Where are the electrons of the promethium atom?

The promethium atom has 61 electrons and a fixed nucleus, with H = Σᵢ(−½∇ᵢ² − 61/rᵢ) + W (continuum, nonrelativistic, atomic units), where W sums 1/rᵢⱼ over 1830 pairs. Let n count the electrons within R of the nucleus. Bound ⟨n⟩ in an exact ground state, of energy E, for R = 0.034, 0.12, 0.37, 0.87 and 4.7 bohr.

Bounds are rounded outwards (lower ones down, upper ones up). The gap and percentages come from the printed numbers.

The Hartree–Fock determinant [Xe] 4f⁵ 6s² ⁶H° gives E ≤ −9655. So for any number t, a lower bound L on H + tn gives, in the ground state, t⟨n⟩ ≥ L − E ≥ L + 9655. Smearing the 61 electrons to Gaussians of width s lowers their repulsion, and their difference from a screening charge (charges q shaped like exp(−r²/a²)) has a positive Coulomb energy. Dropping that square gives Onsager's inequality W ≥ Σᵢu(rᵢ) − D, with u(r) = maxₛ[Σq erf(r/√(a² + s²))/r − 1/(√(2π)s)] and D = ΣΣqq′/√(π(a² + a′²)). That leaves independent electrons, whose lowest levels we add up. At t = 0, (q, a) = (4.1, 0.037), (15.5, 0.14), (24.4, 0.44), (16.5, 1.2) gives D ≤ 3829.15 (the unrounded sum of self-energies near 181, 685, 540, 90.5 and cross terms near 495, 256, 63.6, 924, 239, 355). At a few radii, with one term for each Gaussian and the smeared electron's self-energy last, adding the terms as rounded:

r | best s | u(r) | screened charge 61 − ru
0.01 | 0.018 | 110 + 124 + 63 + 16 − 22 = 291 | 58.1
0.03 | 0.021 | 93 + 122 + 62 + 16 − 19 = 274 | 52.8
0.1 | 0.043 | 40.5 + 103.2 + 61.2 + 15.5 − 9.3 = 211.1 | 39.9
0.3 | 0.10 | 13.7 + 51.0 + 53.1 + 15.1 − 4.0 = 128.9 | 22.3
1 | 0.33 | 4.10 + 15.50 + 24.15 + 12.28 − 1.21 = 54.82 | 6.2
3 | 1.2 | 1.37 + 5.16 + 8.13 + 5.43 − 0.33 = 19.76 | 1.7
10 | 4.4 | 0.409 + 1.548 + 2.437 + 1.647 − 0.091 = 5.950 | 1.5

Lower bounds on the filled levels of −½∇² − 61/r + u are 1s² −1582.93, 2s² −251.44, 2p⁶ −239.67, 3s² −55.03, 3p⁶ −49.63, 3d¹⁰ −39.34, 4s² −10.61, 4p⁶ −8.50, 4d¹⁰ −4.71, 5s² −1.33, 5p⁶ −0.79, 6s² −0.26, 6p⁵ −0.18, so E ≥ −6036.14 − 3829.15 ≥ −9866. That gap, 211 or 2.2% of the upper bound's size, gets divided by t, so t can't be small, while a large t distorts the atom.

The term tn is a barrier of radius R for t > 0, which bounds the count from below, and a well for t < 0, which bounds it from above. The screening is refitted each time. The table has the best t tried from a round series, and, if that gives information, a smaller and a larger one.

R | t | L | count
0.034 | 500 | −8913 | ≥ 1.4
0.034 | 1000 | −8096 | ≥ 1.5
0.034 | 2000 | −7007 | ≥ 1.3
0.034 | −300 | −10505 | ≤ 2.9
0.034 | −700 | −11455 | ≤ 2.6
0.034 | −1500 | −13842 | ≤ 2.8
0.12 | 70 | −9193 | ≥ 6.6
0.12 | 150 | −8501 | ≥ 7.6
0.12 | 300 | −7500 | ≥ 7.1
0.12 | −70 | −10606 | ≤ 13.6
0.12 | −150 | −11557 | ≤ 12.7
0.12 | −300 | −13706 | ≤ 13.6
0.37 | 20 | −9315 | ≥ 17.0
0.37 | 50 | −8558 | ≥ 21.9
0.37 | 100 | −7691 | ≥ 19.6
0.37 | −20 | −10451 | ≤ 39.8
0.37 | −50 | −11470 | ≤ 36.3
0.37 | −100 | −13600 | ≤ 39.5
0.87 | 15 | −9242 | ≥ 27.5
0.87 | 30 | −8756 | ≥ 29.9
0.87 | 70 | −7627 | ≥ 28.9
0.87 | −200 | −21854 | ≤ 60.995
0.87 | −500 | −40138 | ≤ 60.97
0.87 | −1000 | −70629 | ≤ 60.98
4.7 | 10 | −9346 | ≥ 30.9
4.7 | 20 | −8900 | ≥ 37.7
4.7 | 50 | −7912 | ≥ 34.8
4.7 | −500 | −40366 | ≤ 61.5 (no information)

For the barrier of height 50 and radius 0.37, (q, a) = (3.1, 0.033), (10.7, 0.11), (22.2, 0.42), (23.7, 1) gives D ≤ 3265.86 and, per electron, the lower bounds 1s² −1559.45, 2s² −223.75, 2p⁶ −212.88, 3s² −30.59, 3p⁶ −25.07, 3d¹⁰ −14.33, 4s² −8.29, 4p⁶ −6.25, 4d¹⁰ −2.59, 5s² −1.27, 5p⁶ −0.82, 4f⁷ −0.80, so H + tn ≥ −5291.62 − 3265.86 ≥ −8558. Hence ⟨n⟩ ≥ (−8558 + 9655)/50 ≥ 21.9. Keeping the screening of t = 0 would give only 19.5.

For the well of depth 50 and radius 0.37, (q, a) = (1.9, 0.025), (7, 0.076), (33.5, 0.25), (17.7, 0.68) gives D ≤ 4959.16 and, per electron, the lower bounds 1s² −1598.62, 2s² −269.82, 2p⁶ −257.66, 3s² −74.86, 3p⁶ −69.67, 3d¹⁰ −59.66, 4s² −5.19, 4p⁶ −3.37, 4f¹⁴ −1.87, 5s² −0.60, 4d⁹ −0.58, so H + tn ≥ −6510.38 − 4959.16 ≥ −11470. Hence ⟨n⟩ ≤ (−11470 + 9655)/(−50) ≤ 36.3. Keeping the screening of t = 0 would give only 40.8.

Taking the best rows, and that the count lies between 0 and 61:

R | subshells with ⟨r⟩ < R | determinant's count | certified count | enclosed charge 61 − ⟨n⟩
0.034 | 1s | 2.0 | 1.5 to 2.6 | 58.4 to 59.5
0.12 | 1s 2s 2p | 9.9 | 7.6 to 12.7 | 48.3 to 53.4
0.37 | 1s 2s 2p 3s 3p 3d | 27.8 | 21.9 to 36.3 | 24.7 to 39.1
0.87 | 1s 2s 2p 3s 3p 3d 4s 4p 4d | 45.9 | 29.9 to 60.97 | 0.03 to 31.1
4.7 | 1s 2s 2p 3s 3p 3d 4s 4p 4d 4f 5s 5p | 60.0 | 37.7 to 61.0 | 0.0 to 23.3

The intervals span 55%, 52%, 52%, 68% and 39% of the determinant's counts. On average at most 23.3 electrons lie beyond 4.7 bohr.